The best order of 5 unequal line charges in a linear harmonic trap

5 classical particles move on the x axis: 2 of kind A (charge q = 1, trap energy 1.5x²), 1 of kind B (charge q = 3, trap energy 0.5x²), 1 of kind C (charge q = 3, trap energy x²) and 1 of kind D (charge q = 4, trap energy 1.5x²). A pair at distance r adds −qq′ ln r. Find the order in the ground state, and enclose its energy E₀.

Bounds, including the cost of other orders, are rounded outwards (lower ones down, upper ones up), and the closest rival's energy down and its slack up. Percentages come from the printed bounds.

Clusters first. Write each trap energy as kx²/2. The k total 12, so Lagrange's identity bounds the trap energy below by Σ_pairs kk′r²/24, and each pair can be minimized alone.
pair | number | energy | best r | minimum
AA | 1 | (3/8)r² − ln r | 1.155 | 0.3562
AB | 2 | (1/8)r² − 3 ln r | 3.464 | −2.2274
AC | 2 | (1/4)r² − 3 ln r | 2.449 | −1.1876
AD | 2 | (3/8)r² − 4 ln r | 2.309 | −1.3480
BC | 1 | (1/12)r² − 9 ln r | 7.348 | −13.4504
BD | 1 | (1/8)r² − 12 ln r | 6.928 | −17.2272
CD | 1 | (1/4)r² − 12 ln r | 4.899 | −13.0683
So E₀ ≥ −52.92. The sum of a triple's three such pair energies has the minimum (certified as below) AAB −3.955 (×1), AAC −1.764 (×1), AAD −1.993 (×1), BAC −16.695 (×2), BAD −20.662 (×2), CAD −15.600 (×2), BDC −42.103 (×1). Each pair lies in 3 triples, and dividing the total by 3 gives E₀ ≥ −51.91. The 5 clusters of 4, divided by 3, give −49.63.

In a fixed order each pair energy is convex in x′ − x, so it lies above its tangent at trial positions, a constant force qq′/r. The particles then decouple. With G the net force on one from the others, minimizing kx²/2 − Gx gives E ≥ E_trial − Σ (kx − G)²/(2k) for that whole order. Take BCAAD at −5.2, −1.7, −0.2, 0.5, 2.6. For each later particle, a row gives the distance, the pair energy and the force on that particle.
B₁ | 3.5, −11.2749, 2.571 | 5, −4.8283, 0.6 | 5.7, −5.2214, 0.526 | 7.8, −24.6495, 1.538
C₂ | 1.5, −1.2164, 2 | 2.2, −2.3654, 1.364 | 4.3, −17.5034, 2.791
A₃ | 0.7, 0.3567, 1.429 | 2.8, −4.1185, 1.429
A₄ | 2.1, −2.9677, 1.905
particle | G | kx | slack
B₁ | −5.235 | −5.2 | 0.00061
C₂ | −3.584 | −3.4 | 0.0085
A₃ | −0.258 | −0.6 | 0.019
A₄ | 1.414 | 1.5 | 0.0012
D₅ | 7.663 | 7.8 | 0.0031
The rows' pair energies sum to −45.9741 − 21.0852 − 3.7618 − 2.9677, and the trap adds 26.9850. The minimum for BCAAD is therefore in [−46.837, −46.803].

trial for BCAAD | lower | upper | gap/(Σ_pairs qq′)
equal spacing 2 from −4.8, matched to the equilibrium | −57 | −39 | 33%
equilibrium rounded to 0.1 | −46.837 | −46.803 | 0.063%
equilibrium rounded to 0.01 | −46.81634 | −46.81605 | 0.00054%
equilibrium rounded to 0.001 | −46.8161581 | −46.8161556 | 4.6×10⁻⁶%
Here Σ_pairs qq′ = 54. Measured from the final upper bound, the cluster bounds leave 11%, 9.4% and 5.2%.

The closest rival, BDAAC, taken at −5.23, −1.35, 0.19, 0.84, 3.08, has the unbalanced forces 0.006, 0.01, 0.004, −0.0001, 0.009, so it can't go below its energy less its slack, −46.695 − 0.001 = −46.696. Certifying all 30 orders (up to reflection) at their equilibria, in interval arithmetic, took 0.05 s. The table has the lowest 14 and the highest two.
rank | order | spacings | E, at least
1 | BCAAD | 3.50, 1.57, 0.65, 2.08 | −46.8161566
2 | BDAAC | 3.88, 1.54, 0.65, 2.24 | −46.695
3 | BAADC | 3.63, 0.64, 1.35, 2.65 | −44.89
4 | BADAC | 3.65, 1.10, 1.20, 2.28 | −43.75
5 | BACAD | 3.59, 0.87, 1.11, 2.11 | −43.12
6 | BAACD | 3.62, 0.63, 1.09, 2.37 | −43.12
7 | ADACB | 0.86, 1.48, 1.66, 3.48 | −38.99
8 | CBAAD | 2.11, 1.60, 0.65, 2.10 | −38.57
9 | ACADB | 0.67, 1.38, 1.61, 3.87 | −38.43
10 | AADCB | 0.59, 0.99, 2.33, 3.44 | −35.99
11 | CAABD | 2.26, 0.63, 1.22, 2.24 | −35.79
12 | AACDB | 0.56, 0.78, 2.15, 3.84 | −35.07
13 | CABAD | 2.24, 0.88, 1.05, 2.12 | −34.85
14 | ACDAB | 0.63, 2.04, 1.06, 3.68 | −34.81
29 | ABCDA | 0.49, 1.88, 2.03, 0.78 | −18.36
30 | ACBDA | 0.57, 1.67, 2.00, 0.76 | −16.07
The first equilibrium's energy is at most −46.8161565. So −46.8161566 ≤ E₀ ≤ −46.8161565, and the ground state is BCAAD. Any inequivalent order costs at least 0.12 more, about 0.22% of Σ_pairs qq′.